One particle of charge −1 and two of charge 2 in a parabolic dot, at coupling 0.03

In the 3D continuum and in oscillator units, H = Σ (pᵢ² + rᵢ²)/2 + 0.03Σ qᵢqⱼ/rᵢⱼ, with each pair counted once, q = −1 for one particle and q = 2 for two, and no exchange symmetry imposed. Bound the lowest energy E.

Final and intermediate bounds are rounded outwards (lower ones down, upper ones up). Gaps come from the printed numbers.

1. Hall and Post's identity. Σ pᵢ² = ((Σ pᵢ)² + Σ (pᵢ − pⱼ)²)/3, and the same holds for positions. A pair has r = rᵢⱼ, −i∇ = (pᵢ − pⱼ)/2 and g = (3/2)qᵢqⱼ times the coupling. H is the centre of mass, at 3/2, plus 2/3 of a sum over pairs of h = −∇² + r²/4 + g/r, with g = 0.18 for one ++ pair and −0.09 for two +− pairs. Replacing each h by its lowest level bounds E from below. That is an s level, so only s levels count here. At g = 0 the first two are 3/2 and 7/2. In the first, ⟨1/r⟩ = √(2/π), which is between 0.79788 and 0.79789, ⟨r⟩ is twice that, and 1/r has the variance 1 − 2/π < 0.3634.

2. Shared kinetic energy and Bazley. An attraction can take a share t of the kinetic energy, which makes a hydrogen atom at −g²/(4t) and leaves an oscillator scaled by √(1 − t). By Cauchy–Schwarz, a repulsion lifts the lowest level by at least g/⟨r⟩, up to the next s level (Bazley).
g = 0.18: h ≥ 1.5 + min(0.18/(2·0.79789), 2) ≥ 1.6127975
g = −0.09: h ≥ 1.5·√0.95 − 0.09²/(4·0.05) ≥ 1.4215191
So E ≥ 3/2 + (2/3)·1.6127975 + (4/3)·1.4215191 ≥ 4.470557.

3. Temple's inequality. In the ground state at g = 0, h has the mean 3/2 + g√(2/π) and the variance g²(1 − 2/π). If the mean is below the second s level, the lowest is at least mean − variance/(second − mean). A repulsion only raises levels, and for an attraction, Weyl's inequality bounds the second s level by the oscillator's second plus the atom's first.
g = 0.18: the second s level is at least 3.5, and the mean is between 1.6436192 and 1.6436193, so h ≥ 1.6436192 − 0.3634·0.18²/(3.5 − 1.6436193) ≥ 1.6372766.
g = −0.09: the second s level is at least 3.5·√0.966 − 0.09²/(4·0.034) ≥ 3.380, and the mean is between 1.4281903 and 1.4281904, so h ≥ 1.4281903 − 0.3634·0.09²/(3.380 − 1.4281904) ≥ 1.4266821.
So E ≥ 3/2 + (2/3)·1.6372766 + (4/3)·1.4266821 ≥ 4.493760.

4. A squeezed Gaussian. Any state's mean energy bounds E from above. Take the ground state without charges, and multiply the variance of each relative (Jacobi) mode by some u, which makes its energy 0.75(u + 1/u). A pair whose variance is multiplied by s has ⟨1/r⟩ = √(2/π)/√s. A like pair has its group's factor. The variance of a +− pair comes from each particle's offset from its group's centre, with the share (n − 1)/(2n) for a group of n, and the rest from the centres' separation. Take u = 1.024 for the mode within the positive charges and 0.976 for the motion of one sign against the other. A +− pair's variance is then multiplied by (1/4)·1.024 + (3/4)·0.976 = 0.988.
The relative oscillators give 0.75·(1.024 + 1/1.024 + 0.976 + 1/0.976) ≤ 3.0008645, and the charges 0.03·√(2/π)·(4/√1.024 − 4/√0.988) ≤ −0.0017083. So E ≤ 3/2 + 3.0008645 − 0.0017083 ≤ 4.499157.

Result: 4.493760 ≤ E ≤ 4.499157. Relative to the attraction in the free ground state, 2·0.06·√(2/π) ≈ 0.0957, the gaps are 29.9% (shared kinetic energy and Bazley) and 5.6% (Temple). So the charges lower the energy from 9/2.

Second case. H = Σ (pᵢ² + rᵢ²)/2 + 0.08Σ qᵢqⱼ/rᵢⱼ, with each pair counted once, q = −1 for one particle and q = 2 for two, and no exchange symmetry imposed.

1. Hall and Post's identity. H is the centre of mass, at 3/2, plus 2/3 of a sum over pairs of h = −∇² + r²/4 + g/r, with g = 0.48 for one ++ pair and −0.24 for two +− pairs.

2. Shared kinetic energy and Bazley.
g = 0.48: h ≥ 1.5 + min(0.48/(2·0.79789), 2) ≥ 1.800793
g = −0.24: h ≥ 1.5·√0.87 − 0.24²/(4·0.13) ≥ 1.288337
So E ≥ 3/2 + (2/3)·1.800793 + (4/3)·1.288337 ≥ 4.41831.

3. Temple's inequality.
g = 0.48: the second s level is at least 3.5, and the mean is between 1.882984 and 1.882985, so h ≥ 1.882984 − 0.3634·0.48²/(3.5 − 1.882985) ≥ 1.831205.
g = −0.24: the second s level is at least 3.5·√0.91 − 0.24²/(4·0.09) ≥ 3.178, and the mean is between 1.308507 and 1.308508, so h ≥ 1.308507 − 0.3634·0.24²/(3.178 − 1.308508) ≥ 1.297310.
So E ≥ 3/2 + (2/3)·1.831205 + (4/3)·1.297310 = 4.45055.

4. A squeezed Gaussian. Take u = 1.06 for the mode within the positive charges and 0.94 for the motion of one sign against the other. A +− pair's variance is then multiplied by (1/4)·1.06 + (3/4)·0.94 = 0.97.
The relative oscillators give 0.75·(1.06 + 1/1.06 + 0.94 + 1/0.94) ≤ 3.005420, and the charges 0.08·√(2/π)·(4/√1.06 − 4/√0.97) ≤ −0.011249. So E ≤ 3/2 + 3.005420 − 0.011249 ≤ 4.49418.

Result: 4.45055 ≤ E ≤ 4.49418. Relative to the attraction in the free ground state, 2·0.16·√(2/π) ≈ 0.255, the gaps are 29.8% (shared kinetic energy and Bazley) and 17.1% (Temple). So the charges lower the energy from 9/2.

Third case. H = Σ (pᵢ² + rᵢ²)/2 + 0.2Σ qᵢqⱼ/rᵢⱼ, with each pair counted once, q = −1 for one particle and q = 2 for two, and no exchange symmetry imposed.

1. Hall and Post's identity. H is the centre of mass, at 3/2, plus 2/3 of a sum over pairs of h = −∇² + r²/4 + g/r, with g = 1.2 for one ++ pair and −0.6 for two +− pairs.

2. Shared kinetic energy and Bazley.
g = 1.2: h ≥ 1.5 + min(1.2/(2·0.79789), 2) ≥ 2.25198
g = −0.6: h ≥ 1.5·√0.7 − 0.6²/(4·0.3) ≥ 0.95499
So E ≥ 3/2 + (2/3)·2.25198 + (4/3)·0.95499 ≥ 4.2746.

3. Temple's inequality.
g = 1.2: the second s level is at least 3.5, and the mean is between 2.45746 and 2.45747, so h ≥ 2.45746 − 0.3634·1.2²/(3.5 − 2.45747) ≥ 1.95551, and step 2's value stays.
g = −0.6: the second s level is at least 3.5·√0.8 − 0.6²/(4·0.2) ≥ 2.680, and the mean is between 1.02126 and 1.02127, so h ≥ 1.02126 − 0.3634·0.6²/(2.680 − 1.02127) ≥ 0.94239, and step 2's value stays.
So Temple's inequality gains nothing here.

4. A squeezed Gaussian. Take u = 1.14 for the mode within the positive charges and 0.86 for the motion of one sign against the other. A +− pair's variance is then multiplied by (1/4)·1.14 + (3/4)·0.86 = 0.93.
The relative oscillators give 0.75·(1.14 + 1/1.14 + 0.86 + 1/0.86) ≤ 3.02999, and the charges 0.2·√(2/π)·(4/√1.14 − 4/√0.93) ≤ −0.06406. So E ≤ 3/2 + 3.02999 − 0.06406 ≤ 4.4660.

Result: 4.2746 ≤ E ≤ 4.4660. The gap is 30.0% of the attraction in the free ground state, 2·0.4·√(2/π) ≈ 0.638. So the charges lower the energy from 9/2.